Delsarte–Yudin and Cohn–Woo three-point bounds for 15 particles on the sphere S² with the Gaussian core exp(−2r²)

N = 15 classical particles lie on the unit sphere in ℝ³, and r is the chord between two. The energy E sums exp(−2r²) over all 105 pairs, and E₀ is its minimum.

Bounds are rounded outwards (lower ones down, upper ones up). The percentages that pairs and triples leave or close come from the printed bounds.

With t = x·y = 1 − r²/2, a pair has f(t) = exp(4t − 4). The zonal polynomials of S² are P₁ = t, P₂ = (3t² − 1)/2, P₃ = (5t³ − 3t)/2, P₄ = (35t⁴ − 30t² + 3)/8, P₅ = (63t⁵ − 70t³ + 15t)/8, P₆ = (231t⁶ − 315t⁴ + 105t² − 5)/16, … By the addition theorem, each structure factor S_k = 1 + (2/15) Σ_pairs P_k(t) is a sum of squares. For h = Σ c_k P_k,
E = 112.5 c₀ − 7.5 h(1) + Σ_pairs (f − h) + 7.5 Σ_(k≥1) c_k S_k,
so E₀ ≥ 112.5 c₀ − 7.5 h(1) if h ≤ f and c₁, c₂, … ≥ 0.

Where should h touch f? The uniform moments are ⟨t^j⟩ = 0, 1/3, 0, 1/5, 0, 1/7, … If S₁ to S_m vanished, a particle's 14 partners would have Σ t^j = 15⟨t^j⟩ − 1 = −1, 4, −1, 2, −1, 8/7, … up to j = m. Rule m, the Gauss or Radau quadrature for these sums, puts w partners at each root t of a polynomial. As f's derivatives are nonnegative, its Hermite interpolant there is an h ≤ f. Each has c_k ≥ 0, and proves E₀ ≥ 7.5 Σ w f. The last column is the rule's own 1 + Σ w P_(m+1)(t), which no real configuration can make negative. All entries are calculated from the unrounded t and w.
m | polynomial | t (w) | f(t) | lower bound | S_(m+1)
1 | 14t + 1 | −1/14 (14) | 0.01376 | 1.44 | −5.9
2 | (t + 1)(13t − 3) | −1 (3.44), 3/13 (10.56) | 0.0003355, 0.04610 | 3.66 | −5.8
3 | 11t² + 2t − 3 | −0.621 (6.74), 0.439 (7.26) | 0.001528, 0.1061 | 5.852 | −3.2
4 | (t + 1)(15t² − 2t − 3) | −1 (1.43), −0.385 (6.74), 0.519 (5.83) | 0.0003355, 0.003919, 0.1459 | 6.585 | −2.1
5 | 10t³ + 5t² − 4t − 1 | −0.836 (3.1), −0.217 (5.76), 0.552 (5.14) | 0.0006478, 0.007697, 0.1668 | 6.7748 | 0.83
At m = 6, the rule has a root outside (−1, 1). Rule 5 has S₇ = 5.4, S₈ = 0.34, S₉ = −1.3, S₁₀ = 1.2, S₁₁ = 0.32. Imposing S_k ≥ 0 up to k = 20 gives 6.7867.

For an explicit h of degree 5, round the nodes to −0.85, −0.85, −0.2, −0.2, 0.55, 0.55 (doubled where h is tangent). Calculated unrounded and shown to 6 decimals, f's divided differences are
order 0: 0.000611, 0.000611, 0.00823, 0.00823, 0.165299, 0.165299
order 1: 0.002445, 0.011721, 0.032919, 0.209426, 0.661196
order 2: 0.01427, 0.032613, 0.235342, 0.60236
order 3: 0.028219, 0.144807, 0.489357
order 4: 0.083277, 0.246108
order 5: 0.116308
h = 0.000611 + 0.002445(t + 0.85) + 0.01427(t + 0.85)² + 0.028219(t + 0.85)²(t + 0.2) + 0.083277(t + 0.85)²(t + 0.2)² + 0.116308(t + 0.85)²(t + 0.2)²(t − 0.55)
= 0.017635 + 0.066941t + 0.13726t² + 0.236539t³ + 0.263554t⁴ + 0.116308t⁵
= 0.116099 + 0.258711 P₁ + 0.242109 P₂ + 0.146308 P₃ + 0.060241 P₄ + 0.014769 P₅.
Here f − h = (t + 0.85)²(t + 0.2)²(t − 0.55)² f⁽⁶⁾(ξ)/720 ≥ 0, h(1) = 0.838237 and E₀ ≥ 6.774.

Could real particles follow rule 5? Call its shells A, B, C. The polynomials ℓ_a = Σ ℓ_ak P_k that are 1 on shell a and 0 on the others are 0.2488 − 0.3907 P₁ + 0.7764 P₂, 0.2691 − 0.5953 P₁ − 1.4011 P₂, 0.4821 + 0.986 P₁ + 0.6247 P₂. Sums of their products would be uniform averages, so a pair in shell c, at t, would carry 15 Σ ℓ_ak ℓ_bk P_k(t)/n_k − ℓ_a(1)δ_bc − ℓ_b(1)δ_ac triangles with the other sides a and b, where n_k = 1, 3, 5 counts harmonics. The table uses the unrounded t and ℓ, and takes each triangle on one of its sides.
ab on c | Gram determinant | count
AA on A | −2.261 | 0.011
AB on A | −0.746 | −0.025
AC on A | 0.07 | 2.112
BB on A | 0.129 | 2.828
BC on A | 0.15 | 2.962
CC on A | −0.818 | 0.065
BB on B | 0.839 | 1.627
BC on B | 0.653 | 1.617
CC on B | 0.211 | 1.929
CC on C | 0.422 | 1.935
The count is negative for AB on A. The count is positive, although a negative determinant forbids the triangle, for AA on A and CC on A.

For three distinct particles x, y, z let u = x·y, v = x·z, p = y·z − uv and q = (1 − u²)(1 − v²). The zonal polynomials of the azimuths about x become Q₀ = 1, Q₁ = p, Q₂ = 2p² − q, Q₃ = 4p³ − 3pq, Q₄ = 8p⁴ − 8p²q + q², Q₅ = 16p⁵ − 20p³q + 5pq², … Averaged over triples, M_k[i, j] = 13⟨u^i v^j Q_k⟩ + ⟨u^(i+j) (1 − u²)^k⟩ is positive semidefinite, by the same addition theorem, and the Gram determinant requires q ≥ p². A semidefinite program adds this up to total degree D, and interval arithmetic verifies its bound.
D | moments | nearest shells t (w) with w > 0.06, uncertified | lower bound | seconds
10 | 66 | −0.86 (2.7), −0.53 (0.6), −0.32 (2.9), −0.09 (2.8), 0.56 (5) | no gain | 0.7
12 | 101 | …, −0.58 (0.1), −0.37 (2.6), −0.14 (3.3), 0.34 (0.4), 0.56 (4.7) | 6.7924 | 0.9
14 | 146 | …, −0.6 (0.5), −0.34 (2.8), −0.13 (3), 0.47 (1.6), 0.58 (3.5) | 6.7988 | 1.9
16 | 203 | …, −0.43 (2.4), −0.17 (3.7), 0.17 (0.4), 0.53 (4), 0.62 (1.1) | 6.8104 | 6.1
At D = 14 and 16 the partners aren't all resolved into sharp shells. Each t is a group's mean, and the rms spread about the means is 0.03 and 0.06.

The best of 1000 numerical descents has, numerically, the point group D3, 3 kinds of site (6 + 6 + 3) and the Delaunay coordinations 5 (×12), 6 (×3), with t from −0.913 to 0.666. Its verified energy gives 6.8104 ≤ E₀ ≤ 6.8306. Random positions average 13.121, so the correlation energy (the amount that the upper bound saves) is 6.290. Pairs alone leave 0.70% of the correlation energy. Triples close 0% of that at D = 10, 13.0% at D = 12, 27.6% at D = 14 and 54.0% at D = 16, leaving 0.32%.

At D = 16 the gain over pairs (uncertified) falls to 93% without M₀, 8% without M₁, 30% without M₂, 25% without M₃, 62% without M₄ and 59% without M₅. It stays above 95% without q ≥ p². These tests don't cover the other constraints. S₁ to S₉ are 0, 0.00072, 0.00045, 0.0024, 0.0039, 1.6, 3.9, 0.37, 0.22 in the relaxed optimum (where 0 means under 10⁻⁴) and 0, 0.00093, 0.0093, 0.019, 0.00066, 1.5, 3.9, 0.39, 0.12 in the trial. On the trial, the certificate's slack comes from penalized triangles (25%), M₂ (17%), M₃ (16%), M₀ (14%), M₁ (11%), M₅ (8%), M₄ (8%) and smaller terms (1%).